Choosing N-representability conditions beyond P, Q and G: 7 electrons in 6 orbitals of the radical OC1=C[CH]1

The radical C₃H₃O (SMILES OC1=C[CH]1, with its heavy atoms numbered from the left). Bond lengths in Å: O–C2 1.32; C2–C3 1.33; C3–C4 1.49; C2–C4 1.44. We keep 7 electrons in 6 localized ROHF/6-31G orbitals of the doublet, and freeze the other 22. Filled in the mean field: 1 = σ(O–C2), 2 = p(O), 3 = π(C2–C3–C4). Half filled: 4 = π*(C3–C4). Empty: 5 = π*(C2–C3), 6 = σ*(O–C2).

H = Σ h_pq E_pq + ½ Σ (pq|rs)(E_pq E_rs − δ_qr E_ps), where E_pq = a_p†a_q + b_p†b_q, and a and b annihilate up and down electrons. Our bounds are for this finite model, defined by these rounded integrals, with h_pq = h_qp, (pq|rs) = (qp|rs) = (rs|pq) and all others zero. Repulsion integrals under 8 were replaced by their mean field. All energies are in millihartree.
h11 = −4052, h22 = −3220, h33 = −2394, h44 = −1837, h55 = −2273, h66 = −2731, h12 = 1, h13 = −6, h16 = −221, h23 = −156, h24 = 32, h25 = 139, h34 = −53, h35 = −345, h45 = −128, h46 = 19, h56 = −2
(11|11) = 840, (11|22) = 637, (11|33) = 331, (11|44) = 240, (11|55) = 428, (11|66) = 739, (22|22) = 728, (22|33) = 256, (22|44) = 201, (22|55) = 335, (22|66) = 578, (33|33) = 435, (33|44) = 353, (33|55) = 438, (33|66) = 358, (44|44) = 501, (44|55) = 312, (44|66) = 259, (55|55) = 494, (55|66) = 454, (66|66) = 712
(12|12) = 60, (13|13) = 9, (15|15) = 19, (16|16) = 184, (25|25) = 45, (26|26) = 27, (34|34) = 66, (35|35) = 114, (36|36) = 12, (45|45) = 26, (56|56) = 31
(11|16) = 86, (11|23) = 36, (11|24) = −13, (11|25) = −53, (11|34) = 33, (11|35) = 114, (11|45) = 43, (11|46) = −8, (22|16) = 156, (22|23) = 19, (22|24) = −28, (22|25) = −116, (22|34) = 21, (22|35) = 67, (22|45) = 30, (33|16) = −62, (33|25) = 42, (33|34) = 29, (33|45) = −8, (44|16) = −35, (44|23) = −10, (44|24) = 21, (44|25) = 27, (44|34) = −84, (44|35) = −14, (44|45) = 15, (55|16) = −66, (55|23) = 12, (55|25) = 34, (55|34) = 55, (55|35) = 38, (66|16) = 38, (66|23) = 33, (66|24) = −9, (66|25) = −38, (66|34) = 35, (66|35) = 117, (66|45) = 43, (66|46) = −8
(12|13) = 13, (12|26) = 28, (12|36) = −11, (12|56) = −26, (13|15) = 12, (13|36) = −10, (13|56) = −16, (15|26) = −12, (15|36) = −13, (15|56) = −19, (16|23) = −8, (16|24) = −16, (16|25) = −67, (16|34) = −8, (16|35) = −31, (23|35) = 26, (23|45) = 9, (24|25) = 9, (24|34) = −10, (34|35) = −9, (34|45) = −20, (35|45) = 46, (36|56) = 18

How cheaply can we bound the energy E of the lowest doublet to within 0.5? The variational 2-RDM (two-electron reduced density matrix) lower bound, or bootstrap, is a semidefinite program. Its unknowns are the one- and two-body moments (expectation values), and it minimizes ⟨H⟩ under conditions that the true state meets. The moments that it finds, the minimizer, need not be those of any state. They can be taken real, and averaged over spin rotations. For an open shell, averaging over rotations makes the program smaller but the bound weaker. We start with the sum rules ⟨N⟩ = 7, ⟨E_pq N⟩ = 7⟨E_pq⟩ and ⟨S²⟩ = ¾, and with ⟨O†O⟩ ≥ 0 for every O that removes two electrons (the P condition), adds two (Q) or moves one (G). At each step we try further conditions, going on to larger ones, up to a limit, if none gains much. We shortlist them by their results, and from that list keep the cheapest that meets the target, or else the cheapest that gains at least two thirds as much as the best.

For orbital 1, say, α1 = a1†a1, β1 = b1†b1, α1′ = 1 − α1, n1 = E11, m1 = 2 − n1, q1 = n1 − 1, S1 is its spin, and z1, s1 and d1 project on zero, single and double occupation. A configuration lists the number of electrons in each orbital. The upper bound comes from a trial state, here the lowest doublet eigenvector, at −12932.80. Its main configurations, with their weights rounded down, are 222100 95.1%, 220120 1.9%, 221110 0.80%, 221020 0.63%, 022102 0.47%, 112111 0.34%. Numbers are computed in floating point unless they are called proved. Proved bounds are rounded outwards. Unproved energies and gains can be off by 1 in their last digit, as we round them so that they add up. Working uses the printed numbers, an expectation value given without working uses the unrounded moments, and a 0 may be a small number rounded.

Step 1. P, Q and G give −12937.22, which leaves a gap of 4.42. We show a few of the moments, rounded, in units of 10⁻⁴. We mostly pick ones that differ a lot from the trial state's, or that a test below depends on.
moment | meaning | trial state | minimizer
d5 | π*(C2–C3) doubly occupied | 282 | 320
m1m3 | holes in σ(O–C2) times holes in π(C2–C3–C4) | 14 | 139
m1n6 | holes in σ(O–C2) times electrons in σ*(O–C2) | 244 | 285
m3n5 | holes in π(C2–C3–C4) times electrons in π*(C2–C3) | 1034 | 1227
S3·S4 | spin correlation of π(C2–C3–C4) and π*(C3–C4) | −28 | −94
S4·S5 | spin correlation of π*(C3–C4) and π*(C2–C3) | −47 | −8
E43 | an electron from π(C2–C3–C4) to π*(C3–C4) | −71 | −186
Against the trial state, the minimizer changes the terms of H that move no electrons by +7.8. Among the others, it saves most on moving an electron from π(C2–C3–C4) to π*(C3–C4) (−2.5), then an electron from π(C2–C3–C4) to π*(C2–C3) (−1.8), then a pair from π(C2–C3–C4) to π*(C2–C3) (−1.7).

Erdahl's T1 condition is ⟨O†O + OO†⟩ ≥ 0 for any sum O of products of three annihilators. The three-body terms cancel. T2 is like T1, but for products of a creator followed by two annihilators. The negative eigenvalues of the whole T1 matrix, over spin orbitals, add up to −1007 in those units, with most weight on products of the orbitals 345 (17%), 344 (12%), 156 (12%) and 355 (8%). Those of T2 add up to −3558, led by 3†35 (7%), 3†34 (6%), 5†45 (6%) and 3†16 (5%).

To find the numbered tests, we scan thousands of simple inequalities at the minimizer, and pick a few that it breaks, favouring short ones with a large estimated gain. For contrast, we sometimes add one that it meets.

(1) X = n5 − m3, the electrons in π(C2–C3–C4) and π*(C2–C3) less 2, takes integer values, so X² ≥ X.
⟨X⟩ = ⟨n5 − m3⟩ = 850 − 626 = 224
⟨X²⟩ = ⟨m3 + n5 + 2 z3 + 2 d5 − 2 m3n5⟩ = 626 + 850 + 2(249) + 2(320) − 2(1227) = 160
⟨½X(X − 1)⟩ = ½(160) − ½(224) = −32, which is impossible. The trial state gives 14.8.

(2) An odd number of electrons in σ(O–C2), π(C2–C3–C4) and σ*(O–C2) leaves a net spin. With Y = m1 − m3 − n6 + 1 and T = S1 − S3 + S6, Y + 2Tz is odd, so its square is at least 1, and averaging over rotations gives 3Y² + 4T² ≥ 3.
⟨Y²⟩ = ⟨1 + 3 m1 − m3 − n6 + 2 z1 + 2 z3 + 2 d6 − 2 m1m3 − 2 m1n6 + 2 m3n6⟩ = 10000 + 3(162) − 626 − 172 + 2(59) + 2(249) + 2(68) − 2(139) − 2(285) + 2(73) = 9738
⟨T²⟩ = ⟨¾ s1 + ¾ s3 + ¾ s6 − 2 S1·S3 + 2 S1·S6 − 2 S3·S6⟩ = ¾(43) + ¾(129) + ¾(36) − 2(2) + 2(−29) − 2(0) = 94
⟨3Y² + 4T² − 3⟩ = 3(9738) + 4(94) − 30000 = −410, which is impossible. The trial state gives 84.

T2′ extends T2 by letting each of its two squares add its own single annihilators, on any of the same orbitals, to O. Braces limit O to some orbitals. Three sets in braces give the orbitals for each of O's three factors. Doublet or quartet limits O to that spin. We can ask that a few orbitals have a positive reduced density matrix, with only the electron numbers and spins that the other orbitals can complete. Its higher moments are new unknowns, shared with any other condition on those orbitals. A triangle inequality says that the probabilities of an occupation pattern on three spin orbitals and of its opposite have a nonnegative sum.
A condition's cost is its number of Lagrange multipliers: one for an equation or inequality, and r(r + 1)/2 for each spin block with r rows, which makes 2034 for P, Q and G. Its least eigenvalue is that of its matrix at the current minimizer, in the moments' units, with a row for each distinct product of operators. Its gain is the rise in the bound when we add it and solve again. A density matrix has a row for each allowed state. Higher moments are chosen to make the least eigenvalue as large as possible, even where kept conditions share them.
To search for good orbitals for a type of condition, we estimate the gains of many choices, solve with up to three of the most promising, and list the best. Other candidates may just take the orbitals of a numbered test. In all we solve with 19 conditions, and list 10.
condition | cost | least eigenvalue | gain
(1) for every choice of orbitals | 15 | – | 0.14
density matrix of {3,5} | 15 | −4.0 | 0.14
T1 on {3,4,5} | 37 | −83 | 1.00
T2 on {4,5} | 39 | −37 | 0.07
(2) for every choice of orbitals | 60 | – | 0.21
density matrix of {1,3,6} | 104 | −1.7 | 0.40
T1 on {2,3,4,5} | 220 | −93 | 1.64
quartet T2 on {2,3,4,5} | 300 | −75 | 0.96
T2′ on {3,4,5}†{3,5}{4,5} | 423 | −106 | 1.66
all triangle inequalities | 440 | −20 | 0.39
We keep T1 on {2,3,4,5}, and the gap falls to 2.78.

Step 2.
moment | meaning | trial state | minimizer
d6 | σ*(O–C2) doubly occupied | 52 | 64
m1m3 | holes in σ(O–C2) times holes in π(C2–C3–C4) | 14 | 131
m3n6 | holes in π(C2–C3–C4) times electrons in σ*(O–C2) | 15 | 108
S1·S4 | spin correlation of σ(O–C2) and π*(C3–C4) | 0 | 23
E51E63 | electrons from σ(O–C2) to π*(C2–C3) and from π(C2–C3–C4) to σ*(O–C2) | 121 | 390

The negative eigenvalues of T1 add up to −417, led by 156 (15%), 356 (14%), 146 (13%) and 126 (9%). Those of T2 add up to −2296, led by 3†16 (5%), 1†35 (4%), 3†35 (4%) and 5†45 (4%).

(3) Let T = S2 + S4 + S5, the spin of p(O), π*(C3–C4) and π*(C2–C3), and X = s4 − s2 − s5. If just 4 is singly occupied, X = 1 and a spin is left over, so T² ≥ ¾. Otherwise X ≤ 0. So T² ≥ ¾X.
⟨T² − ¾X⟩ = ⟨(3/2) s2 + (3/2) s5 + 2 S2·S4 + 2 S2·S5 + 2 S4·S5⟩ = (3/2)(55) + (3/2)(123) + 2(−2) + 2(−28) + 2(−65) = 77, so it holds. The trial state gives 143.

(4) An odd number of electrons in π*(C3–C4) leaves a net spin. With Y = q4 and T = 2 S1 − S4 + 2 S6, Y + 2Tz is odd, so 3Y² + 4T² ≥ 3.
⟨Y²⟩ = ⟨1 − s4⟩ = 10000 − 9876 = 124
⟨T²⟩ = ⟨3 s1 + ¾ s4 + 3 s6 − 4 S1·S4 + 8 S1·S6 − 4 S4·S6⟩ = 3(45) + ¾(9876) + 3(38) − 4(23) + 8(−30) − 4(15) = 7264
⟨3Y² + 4T² − 3⟩ = 3(124) + 4(7264) − 30000 = −572, which is impossible. The trial state gives 174. Mixing in 572/746 ≈ 77% of the trial state would repair it, so alone it can close at most that much of the gap.

(5) The spin of π*(C3–C4) can couple to σ(O–C2) only while that holds one electron, and S1·S4 is −¾ in a singlet and ¼ in a triplet. So S1·S4 ≤ ¼ s1.
⟨¼ s1 − S1·S4⟩ = ¼(45) − 23 = −11.75, which is impossible. The trial state gives 11. So alone it can close at most 11.75/22.75 ≈ 52% of the gap.

(6) Let T = S1 + S6, the spin of σ(O–C2) and σ*(O–C2), and R = S − T. They must couple to spin ½, so T·S = ½(S² + T² − R²) is 0 if T² = 0, and otherwise has these ranges: T² = ¾, −¼ to ¾; T² = 2, −½ to 1. So T² − T·S ≥ 0.
⟨T·R⟩ = ⟨S1·S2 + S1·S3 + S1·S4 + S1·S5 + S2·S6 + S3·S6 + S4·S6 + S5·S6⟩ = −9 + 1 + 23 + 14 + 8 + 9 + 15 + (−12) = 49
With T·S = T² + T·R, ⟨T² − T·S⟩ = ⟨−T·R⟩ = −49, which is impossible. The trial state gives 10.5.

We solve with 19 conditions, and list 10.
condition | cost | least eigenvalue | gain
(4) alone | 1 | – | 0.06
(5) alone | 1 | – | 0.01
(6) for every choice of orbitals | 15 | – | 0.13
(5) for every choice of orbitals | 30 | – | 0.03
T1 on {6}{1,6}{2,3,4,5,6} | 101 | −25 | 0.53
T1 on {1,2,4,6} | 220 | −24 | 0.30
quartet T2 on {1,3,5,6} | 300 | −10 | 0.44
T2′ on {3,4,5,6}†{6}{1,3} | 387 | −34 | 0.34
T2′ on {3,4,5}†{3,5}{4,5} | 423 | −16 | 0.31
T2 on {1,3,6} | 423 | −19 | 0.15
We keep T1 on {6}{1,6}{2,3,4,5,6}, and the gap falls to 2.25.

Step 3.
moment | meaning | trial state | minimizer
m1m3 | holes in σ(O–C2) times holes in π(C2–C3–C4) | 14 | 115
m3n6 | holes in π(C2–C3–C4) times electrons in σ*(O–C2) | 15 | 117
n5n6 | electrons in π*(C2–C3) times electrons in σ*(O–C2) | 53 | 100
q4n6 | excess electrons in π*(C3–C4) times electrons in σ*(O–C2) | 0 | 65
E51E63 | electrons from σ(O–C2) to π*(C2–C3) and from π(C2–C3–C4) to σ*(O–C2) | 121 | 383

The negative eigenvalues of T1 add up to −411, led by 356 (16%), 146 (9%), 345 (8%) and 144 (8%). Those of T2 add up to −2107, led by 1†35 (5%), 3†16 (4%), 3†35 (4%) and 3†25 (4%).

(7) This tests the amplitude for moving two electrons from p(O) and π*(C2–C3) to σ(O–C2) and σ*(O–C2) with the T2 operators u = b5†a1a6, v = b1†a1a2, w = b1†a1a3 and x = b6†a5a6, writing (u,v) for ⟨u†v + vu†⟩.
(u,u) = ⟨α1β5′α6 + α1′β5α6′⟩ = ⟨½ n6 + ¼ m1n5 − ¼ m1n6 − ¼ n5n6 + ⅓ S1·S5 + ⅓ S1·S6 + ⅓ S5·S6⟩ = ½(169) + ¼(90) − ¼(272) − ¼(100) + ⅓(3) + ⅓(−28) + ⅓(−12) ≈ 1.7
(v,v) = ⟨α1β1′α2 + α1′β1α2′⟩ = ⟨½ m1 − z1 + ⅔ S1·S2⟩ = ½(155) − 56 + ⅔(−9) = 15.5
(w,w) = ⟨α1β1′α3 + α1′β1α3′⟩ = ⟨½ m1 − z1 + ⅔ S1·S3⟩ = ½(155) − 56 + ⅔(−6) = 17.5
(x,x) = ⟨α5α6β6′ + α5′α6′β6⟩ = ⟨½ n6 − d6 + ⅔ S5·S6⟩ = ½(169) − 61 + ⅔(−12) = 15.5
(u,v) = ⟨−a6†b1†b5a2⟩ = ⟨−⅙ E12E65 − ⅓ E62E15⟩ = −⅙(25) − ⅓(22) = −11.5
(u,w) = ⟨−a6†b1†b5a3⟩ = ⟨−⅙ E13E65 − ⅓ E63E15⟩ = −⅙(12) − ⅓(2) ≈ −2.7
(u,x) = ⟨−a5†b5†b6a1⟩ = ⟨−½ E51E56⟩ = −½(7) = −3.5
(v,w) = ⟨−a3†a2α1′ + a3†a2β1′⟩ = ⟨⅙ E32m1 − ⅓ E31E12⟩ = ⅙(−14) − ⅓(12) ≈ −6.3
(v,x) = 0
(w,x) = 0
For O = 5u + 3v + w + x, (O,O) = 25(1.7) + 9(15.5) + 17.5 + 15.5 + 30(−11.5) + 10(−2.7) + 10(−3.5) + 6(−6.3) + 6(0) + 2(0) ≈ −230, which is impossible. The trial state gives 77. So alone it can close at most 230/307 ≈ 75% of the gap.

(8) While σ(O–C2) holds one electron, the other orbitals have spin 0 or 1, to make ½ in all. Then S1·S = ½(S² + S1² − (S − S1)²) is ¾ or −¼. So S1·S ≥ −¼ s1.
⟨S1·S⟩ = ⟨¾ s1 + S1·S2 + S1·S3 + S1·S4 + S1·S5 + S1·S6⟩ = ¾(44) + (−9) + (−6) + 2 + 3 + (−28) = −5
⟨¼ s1 + S1·S⟩ = ¼(44) + (−5) = 6, so it holds. The trial state gives 11.4.

(9) An orbital that is empty or doubly occupied acts as a spin ½ (Anderson's pseudospin), which adding a pair flips. W = ¼[(n4 − 1)(n6 − 1) + (E46² + E64²)] is a product of the pseudospins of π*(C3–C4) and σ*(O–C2). It is ¼ or −¾ if neither is singly occupied, and otherwise 0. So W ≤ ¼(1 − s4).
⟨¼(1 − s4) − W⟩ = ⟨¼ + ¼ q4 − ¼ s4 − ¼ q4n6 − ½ E64²⟩ = 2500 + ¼(−63) − ¼(9892) − ¼(65) − ½(0) = −5, which is impossible. The trial state gives 2.3.

We solve with 33 conditions, and list 12. From a long list like this one we also drop some at random, but never the best of all.
condition | cost | least eigenvalue | gain
(7) alone | 1 | – | 0.10
(8) for every choice of orbitals | 6 | – | 0.00
(7) with any coefficients | 10 | −6.4 | 0.11
density matrix of {4,6} | 15 | −3.2 | 0.01
(9) for every choice of orbitals | 30 | – | 0.00
T1 on {1,2,3,6} | 220 | −5.5 | 0.12
T2 on {3,4,5} | 423 | −11 | 0.09
T2′ on {1,3,4,5}†{1}{2,6} | 442 | −9.9 | 0.17
T1 on {1,2}{2,3,5,6}{2,3,5,6} | 451 | −10 | 0.27
T2′ on {3,4,5} | 606 | −15 | 0.21
T1 on {1,2,3,5,6} | 875 | −18 | 0.52
T2′ on {1,2,3,4}†{1,2}{5,6} | 1126 | −13 | 0.28
We keep T1 on {1,2,3,5,6}, and the gap falls to 1.73.

Step 4.
moment | meaning | trial state | minimizer
z1 | σ(O–C2) empty | 50 | 54
m2m3 | holes in p(O) times holes in π(C2–C3–C4) | 7 | 52
m3n6 | holes in π(C2–C3–C4) times electrons in σ*(O–C2) | 15 | 52
E61² | a pair from σ(O–C2) to σ*(O–C2) | −1395 | −1435
E31E65 | electrons from σ(O–C2) to π(C2–C3–C4) and from π*(C2–C3) to σ*(O–C2) | 94 | 122
Against the trial state, the minimizer changes the terms of H that move no electrons by +2.86. Among the others, it saves most on moving a pair from σ(O–C2) to σ*(O–C2) (−0.73), then two electrons from σ(O–C2) and π(C2–C3–C4) to π*(C2–C3) and σ*(O–C2) (−0.62), then a pair from p(O) to π*(C2–C3) (−0.57).

The negative eigenvalues of T1 add up to −203, led by 146 (11%), 345 (10%), 356 (6%) and 135 (6%). Those of T2 add up to −1210, led by 5†45 (6%), 3†25 (6%), 3†34 (4%) and 3†35 (4%).

(10) This tests the amplitude for moving two electrons from σ(O–C2) and π*(C2–C3) to π(C2–C3–C4) and σ*(O–C2) with the T2 operators u = b1†a1a6, v = b2†a2a6, w = b3†a1a5 and x = b5†a1a5.
(u,u) = ⟨α1β1′α6 + α1′β1α6′⟩ = ⟨½ m1 − z1 + ⅔ S1·S6⟩ = ½(152) − 54 + ⅔(−29) ≈ 2.7
(v,v) = ⟨α2β2′α6 + α2′β2α6′⟩ = ⟨½ m2 − z2 + ⅔ S2·S6⟩ = ½(96) − 21 + ⅔(5) ≈ 30
(w,w) = ⟨α1β3′α5 + α1′β3α5′⟩ = ⟨½ m1 − ¼ m1m3 − ¼ m1n5 + ¼ m3n5 + ⅓ S1·S3 + ⅓ S1·S5 + ⅓ S3·S5⟩ = ½(152) − ¼(40) − ¼(79) + ¼(1068) + ⅓(−8) + ⅓(6) + ⅓(16) ≈ 318
(x,x) = ⟨α1α5β5′ + α1′α5′β5⟩ = ⟨½ n5 − d5 + ⅔ S1·S5⟩ = ½(724) − 297 + ⅔(6) = 69
(u,v) = ⟨−a1†b2†b1a2⟩ = ⟨⅔ S1·S2⟩ = ⅔(−9) = −6
(u,w) = ⟨−a6†b3†b1a5⟩ = ⟨−⅓ E31E65 − ⅙ E61E35⟩ = −⅓(122) − ⅙(−59) ≈ −31
(u,x) = ⟨−a6†b5†b1a5⟩ = ⟨−⅙ E61n5 − ⅓ E51E65⟩ = −⅙(44) − ⅓(−4) = −6
(v,w) = 0
(v,x) = 0
(w,x) = ⟨b5†b3α1′ − b5†b3α5⟩ = ⟨−½ E53n5 + ⅓ E53m1 − ⅙ E51E13⟩ = −½(19) + ⅓(7) − ⅙(5) = −8
For O = 10u + 2v + w + x, (O,O) = 100(2.7) + 4(30) + 318 + 69 + 40(−6) + 20(−31) + 20(−6) + 4(0) + 4(0) + 2(−8) = −219, which is impossible. The trial state gives 163. So alone it can close at most 219/382 ≈ 57% of the gap.

We solve with 28 conditions, and list 12.
condition | cost | least eigenvalue | gain
(10) alone | 1 | – | 0.05
(10) with any coefficients | 10 | −2.3 | 0.05
quartet T2 on {2,3,4,5} | 300 | −7.6 | 0.10
T2 on {3,4,5} | 423 | −11 | 0.10
all triangle inequalities | 440 | 0.16 | 0.00
T1 on {1,6}{2,3,4,5}{2,3,4,5} | 606 | −7.0 | 0.18
T2′ on {2,3,4,5}†{3,4,5}{3,4,5} | 1068 | −18 | 0.27
T2′ on {1,2,3,4}†{1,2}{5,6} | 1126 | −11 | 0.11
quartet T2 on {1,3,4,5,6} | 1275 | −10 | 0.30
quartet T2 on {1,2,3,5}†{1,3,4,5,6}{2,3,4,5,6} | 1830 | −6.9 | 0.30
all of T1 | 2695 | −23 | 0.45
T2′ on {2,3,4,5} | 2928 | −33 | 0.50
We keep all of T1, and the gap falls to 1.28.

Step 5. The unit is now 10⁻⁵.
moment | meaning | trial state | minimizer
z1 | σ(O–C2) empty | 502 | 531
m2m3 | holes in p(O) times holes in π(C2–C3–C4) | 71 | 321
S2·S4 | spin correlation of p(O) and π*(C3–C4) | −76 | 43
E61² | a pair from σ(O–C2) to σ*(O–C2) | −13954 | −14336
E31E65 | electrons from σ(O–C2) to π(C2–C3–C4) and from π*(C2–C3) to σ*(O–C2) | 935 | 1207

The negative eigenvalues of T2 add up to −4387, led by 5†45 (7%), 3†25 (7%), 3†34 (6%) and 3†35 (5%).

(11) This tests the amplitude for moving two electrons from σ(O–C2) and π*(C2–C3) to π(C2–C3–C4) and σ*(O–C2) with the T2 operators u = b1†a1a6, v = b2†a1a5, w = b3†a1a5 and x = b3†a2a6.
(u,u) = ⟨α1β1′α6 + α1′β1α6′⟩ = ⟨½ m1 − z1 + ⅔ S1·S6⟩ = 26
(v,v) = ⟨α1β2′α5 + α1′β2α5′⟩ = ⟨½ m1 − ¼ m1m2 − ¼ m1n5 + ¼ m2n5 + ⅓ S1·S2 + ⅓ S1·S5 + ⅓ S2·S5⟩ = 703
(w,w) = ⟨α1β3′α5 + α1′β3α5′⟩ = ⟨½ m1 − ¼ m1m3 − ¼ m1n5 + ¼ m3n5 + ⅓ S1·S3 + ⅓ S1·S5 + ⅓ S3·S5⟩ = 3199
(x,x) = ⟨α2β3′α6 + α2′β3α6′⟩ = ⟨½ m2 − ¼ m2m3 − ¼ m2n6 + ¼ m3n6 + ⅓ S2·S3 + ⅓ S2·S6 + ⅓ S3·S6⟩ = 341
(u,v) = ⟨−a6†b2†b1a5⟩ = ⟨−⅓ E21E65 − ⅙ E61E25⟩ = −65
(u,w) = ⟨−a6†b3†b1a5⟩ = ⟨−⅓ E31E65 − ⅙ E61E35⟩ = −305
(u,x) = ⟨−a1†b3†b1a2⟩ = ⟨⅙ E32m1 − ⅓ E31E12⟩ = −64
(v,w) = ⟨b3†b2α1′ − b3†b2α5⟩ = ⟨⅓ E32m1 − ⅓ E32n5 − ⅙ E31E12 − ⅙ E52E35⟩ = −443
(v,x) = 0
(w,x) = ⟨a2†a6†a5a1⟩ = ⟨⅙ E21E65 − ⅙ E61E25⟩ = 334
For O = 20u + 3v + 2w + 2x, (O,O) = 400(26) + 9(703) + 4(3199) + 4(341) + 120(−65) + 80(−305) + 80(−64) + 12(−443) + 12(0) + 8(334) = −9077, which is impossible. The trial state gives 3168. So alone it can close at most 9077/12245 ≈ 74% of the gap.

We solve with 11 conditions, and list 8.
condition | cost | least eigenvalue | gain
(11) alone | 1 | – | 0.08
(11) with any coefficients | 10 | −22 | 0.08
all triangle inequalities | 440 | 2.1 | 0.00
T2 on {2,3,4,5} | 2380 | −168 | 0.31
T2′ on {2,3,4,5} | 2928 | −174 | 0.35
T2′ on {1,2,3,5,6}†{4,5,6}{1,2,5,6} | 7363 | −48 | 0.37
T2 on {1,2,3,4,5} | 9150 | −171 | 0.34
T2 on {1,2,3,4,5,6}†{4,5,6}{1,2,3,4,5} | 14874 | −177 | 0.68
We keep T2 on {1,2,3,4,5,6}†{4,5,6}{1,2,3,4,5}, and the gap falls to 0.60.

We stop here, as the conditions have grown too costly.

These five additions cost 18765, and fall short of the target. Leaving out each addition in turn would lose 0.00, 0.00, 0.00, 0.16 and 0.68. For comparison, P, Q and G would leave 1.28 with all of T1 at a cost of 2695, or 0.09 with all of T2′ at a cost of 30201.

For the member of the multiplet with Sz = S, which S₊ annihilates, instead of the average over rotations, P, Q and G alone would cost 5772 and leave an energy gap of 1.87.

For the conditions that we kept, the Lagrange multipliers write H as a constant plus terms with nonnegative expectation values (a sum-of-squares certificate, too long to print). Rounding them and the trial state, checking in exact arithmetic and rounding the result outwards proves −12933.41 ≤ E ≤ −12932.80.
Evaluating the certificate in the trial state shows where the remaining gap is, rounded so as to add up: 0.07 in Q, 0.20 in G, 0.13 in all of T1 and 0.20 in T2 on {1,2,3,4,5,6}†{4,5,6}{1,2,3,4,5}. The other conditions have under 0.01 each.